Bounds on ground-state correlations in the Hubbard model on the triangular necklace at n = 1/3

Spin-½ electrons move on an infinite one-dimensional lattice with sites A, B and C in each cell. Each cell's bonds, with the far end's cell offset in brackets, are of three types:
  α (in triangles): A–B, A–C
  β (in triangles): B–C
  γ (backbone): A–A(1)
Coordination numbers are 4 for A, and 2 for B and C.

  H = −Σ_bonds t T_ij + Σ_sites U d_i,

with T_ij = Σ_σ (c†_iσ c_jσ + h.c.), n_i = n_i↑ + n_i↓ and d_i = n_i↑ n_i↓. Here t = 1 and U = 4. There are n = 1/3 electrons per site, or 1 per cell, and e is the ground-state energy per site. What can be proved about ⟨d(A0)⟩ and ⟨S(A0)·S(B0)⟩, with S_i the spin at i, and about other local means, in any ground state averaged over the translations and point symmetries of H? Sites are named by position, so B1 is site B of cell 1.

Bounds and proved ranges are rounded outwards (lower ends down, upper ends up). Percentages and ratios come from the printed numbers.

Averaging also over spin rotations changes none of the means bounded here. The state's expectation values (moments) have the given density, and obey four more kinds of constraint. Minimizing and maximizing a mean over all symmetric moments that do so is a semidefinite program, whose dual certifies the range.

Positivity: ⟨O†O⟩ ≥ 0 for every O on one bond, and for all linear combinations of the following. Operators are taken from windows: those of radius 0 to 4, counted in bonds, around the site B0 hold 1, 3, 5, 11 and 17 sites. The largest supplies c_i; b_i. That of radius 2 supplies S_i; {n_i, n_i²}; c_i c_i; c†_i c_j; c_i c_j; ñ_i c_j; S_i c_j; c†_i c_j c_j; S_i S_j; S_i c_l. Here a pair i, j is a bond; l is two bonds from i; ñ_i = n_i − 1; b_iσ = (2n_i,−σ − 1)c_iσ. Adjoints and all spin components are included. Positivity is also imposed for all O on the sites A0 B0 C0 A1. These involve 848 moments and give e ≥ −0.7973.

Energy: a ground state lies below every trial state. Uncorrelated sites, filled at random so as to minimize just the on-site terms, have energy 0. A Hartree–Fock state in a doubled cell (local spins up to 0.12, hardly any net spin) gives e ≤ −0.7572. Matrix-product states of bond dimension 16, 40 and 100 give e ≤ −0.7826, −0.7846 and −0.7849. So the moments' energy is held below −0.7849.

Stationarity: ⟨[H, O]⟩ = 0 for every number-conserving O. A search among O of low degree gave 31 independent equations with no new moments, raising the bound to −0.7970. Of five simple examples, the three most violated without stationarity follow. We write P_ij = c†_i↑ c†_i↓ c_j↓ c_j↑ + h.c., X_ij = Σ_σ (c†_iσ c_jσ + h.c.) n_i,−σ, Y_ij = Σ_σ (c†_iσ c_jσ + h.c.)(n_i,−σ − n_j,−σ)², S_ij = ½ c†_i σ c_j + h.c. (σ being the Pauli matrices) and R_kij = c†_k↑ c†_k↓ (c_i↓ c_j↑ + c_j↓ c_i↑) + h.c.
O = Σ_σ n_i,−σ c†_iσ c_jσ − h.c., with i = A2, j = A1, gives after merging equivalent terms
  4⟨d(A1)⟩ − ⟨n(A1) n(A2)⟩ + 4⟨S(A1)·S(A2)⟩ + 2⟨P(A1,A2)⟩ + 2⟨Y(A1,A2)⟩ + 2⟨X(A1,B2)⟩ + ⟨X(A0,A2)⟩ − ⟨n(A2) T(A1,B2)⟩ + 4⟨S(A2)·S(A1,B2)⟩ + 2⟨R(A2,A1,B2)⟩ − 0.5⟨n(A2) T(A1,A3)⟩ + 2⟨S(A2)·S(A1,A3)⟩ + ⟨R(A2,A1,A3)⟩ = 0.
From the best trial state's unrounded means these terms are about 0.0941, −0.1772, −0.2186, 0.0479, 0.4096, 0.1577, 0.0283, −0.0905, −0.3419, 0.1663, 0.0095, −0.1532 and 0.0676, with sum −0.0004. Without stationarity, the moments found at the lowest and highest ⟨d(A0)⟩ make it −0.36 and 0.40.
O = Σ_σ n_i,−σ c†_iσ c_jσ − h.c., with i = A0, j = B0, gives after merging equivalent terms
  4⟨d(A0)⟩ − ⟨n(A0) n(B0)⟩ + 4⟨S(A0)·S(B0)⟩ + 2⟨P(A0,B0)⟩ + 3⟨X(A0,B0)⟩ − 2⟨X(B0,A0)⟩ + 2⟨Y(A0,B0)⟩ − 0.5⟨n(A0) T(B0,C0)⟩ + 2⟨S(A0)·S(B0,C0)⟩ + ⟨R(A0,B0,C0)⟩ − ⟨n(A0) T(B0,A1)⟩ + 4⟨S(A0)·S(B0,A1)⟩ + 2⟨R(A0,B0,A1)⟩ = 0.
From the best trial state's unrounded means these terms are about 0.0941, −0.0546, −0.1439, 0.0352, 0.2867, −0.0742, 0.2646, −0.0545, −0.1439, 0.0566, −0.0905, −0.3419 and 0.1663, which cancel to four decimals. Without stationarity, the moments found at the lowest and highest ⟨d(A0)⟩ make it −0.32 and 0.35.
O = Σ_σ c†_iσ c_jσ − h.c., with i = B0, j = A0, gives after merging equivalent terms
  −2⟨n(A0)⟩ + 2⟨n(B0)⟩ − ⟨T(A0,B0)⟩ − 4⟨X(A0,B0)⟩ + 4⟨X(B0,A0)⟩ + ⟨T(B0,C0)⟩ + 2⟨T(B0,A1)⟩ = 0.
From the best trial state's unrounded means these terms are about −0.933, 0.533, −0.671, −0.382, 0.148, 0.528 and 0.777, which cancel to three decimals. Without stationarity, the moments found at the lowest and highest ⟨d(A0)⟩ make it 0.31 and −0.35.

Stability: the state is a ground state of H − μN for some chemical potential μ, so ⟨O†[H − μN, O]⟩ ≥ 0. This is imposed for linear combinations of one-site operators from the window of radius 2. Since μ is unknown, they have to conserve N. For Hermitian O it is the sum rule ⟨[O, [H, O]]⟩ ≥ 0:
  O = d(A0) gives 2⟨X(A0,B0)⟩ + 2⟨X(A0,A1)⟩ ≥ 0;
  O = n(A0) gives 2⟨T(A0,B0)⟩ + 2⟨T(A0,A1)⟩ ≥ 0.

The table has the proved ranges as constraints are added, and then as some are weakened again.
constraints | ⟨d(A0)⟩ | ⟨S(A0)·S(B0)⟩ | seconds
single bonds and energy | 0.0000 to 0.1529 | −0.1529 to 0.0319 | 0.1
positivity and energy | 0.0071 to 0.0485 | −0.0582 to −0.0148 | 11
+ stationarity | 0.0173 to 0.0314 | −0.0537 to −0.0199 | 11
+ stability | 0.0173 to 0.0314 | −0.0537 to −0.0199 | 11
all four, with the mean-field ceiling −0.7572 | 0.0088 to 0.0411 | −0.0731 to −0.0053 | 11
no energy ceiling | 0.0000 to 0.2741 | −0.1418 to 0.0834 | 8
no energy ceiling and no stability | 0.0000 to 0.4015 | −0.1540 to 0.0834 | 7
For ⟨d(A0)⟩, stationarity narrows the range by 66%. With no ceiling it is 19 times as wide, and there stability cuts 32% of the range. For ⟨S(A0)·S(B0)⟩, stationarity narrows the range by 22%. With no ceiling it is 6.7 times as wide, and there stability cuts 5.1% of the range.

With all constraints, the proved ranges are these, beside uncertified values.
mean | bonds apart | proved range | best trial state | mean field
⟨n(B0)⟩ | 0 | 0.254 to 0.273 | 0.267 | 0.280
⟨n(A0)⟩ | 0 | 0.454 to 0.491 | 0.467 | 0.441
⟨d(A0)⟩ | 0 | 0.0173 to 0.0314 | 0.0235 | 0.0341
⟨d(B0)⟩ | 0 | 0.0015 to 0.0060 | 0.0035 | 0.0052
⟨T(A0,B0)⟩ | 1 | 0.646 to 0.689 | 0.671 | 0.676
⟨T(B0,C0)⟩ | 1 | 0.492 to 0.544 | 0.528 | 0.559
⟨T(A0,A1)⟩ | 1 | 0.542 to 0.682 | 0.606 | 0.539
⟨S(A0)·S(B0)⟩ | 1 | −0.0537 to −0.0199 | −0.0360 | −0.0207
⟨S(B0)·S(C0)⟩ | 1 | −0.025 to −0.004 | −0.014 | −0.008
⟨S(A0)·S(A1)⟩ | 1 | −0.102 to −0.018 | −0.055 | −0.042
⟨S(A0)·S(A2)⟩ | 2 | −0.120 to 0.070 | 0.004 | 0.013
⟨n(A0) n(B0)⟩ | 1 | 0.032 to 0.077 | 0.055 | 0.035
⟨n(B0) n(C0)⟩ | 1 | 0.007 to 0.034 | 0.018 | 0.010
⟨n(A0) n(A1)⟩ | 1 | 0.119 to 0.235 | 0.177 | 0.158
⟨n(B0) n(A1)⟩ | 2 | 0.062 to 0.151 | 0.110 | 0.109
⟨P(A0,A1)⟩ | 1 | 0.002 to 0.052 | 0.024 | 0.036

The sign of the spin correlation is antiferromagnetic for ⟨S(A0)·S(B0)⟩, ⟨S(B0)·S(C0)⟩ and ⟨S(A0)·S(A1)⟩, and left open for ⟨S(A0)·S(A2)⟩. The ranges prove, for instance, ⟨n(A0)⟩ > ⟨n(B0)⟩, ⟨d(A0)⟩ > ⟨d(B0)⟩, ⟨T(A0,B0)⟩ > ⟨T(B0,C0)⟩ and ⟨n(A0) n(A1)⟩ > ⟨n(A0) n(B0)⟩. They exclude the mean-field value of ⟨n(B0)⟩, ⟨n(A0)⟩, ⟨d(A0)⟩, ⟨T(B0,C0)⟩ and ⟨T(A0,A1)⟩. The energy itself is known to 1.5% of the 0.7849 gained over the uncorrelated sites: −0.7970 ≤ e ≤ −0.7849.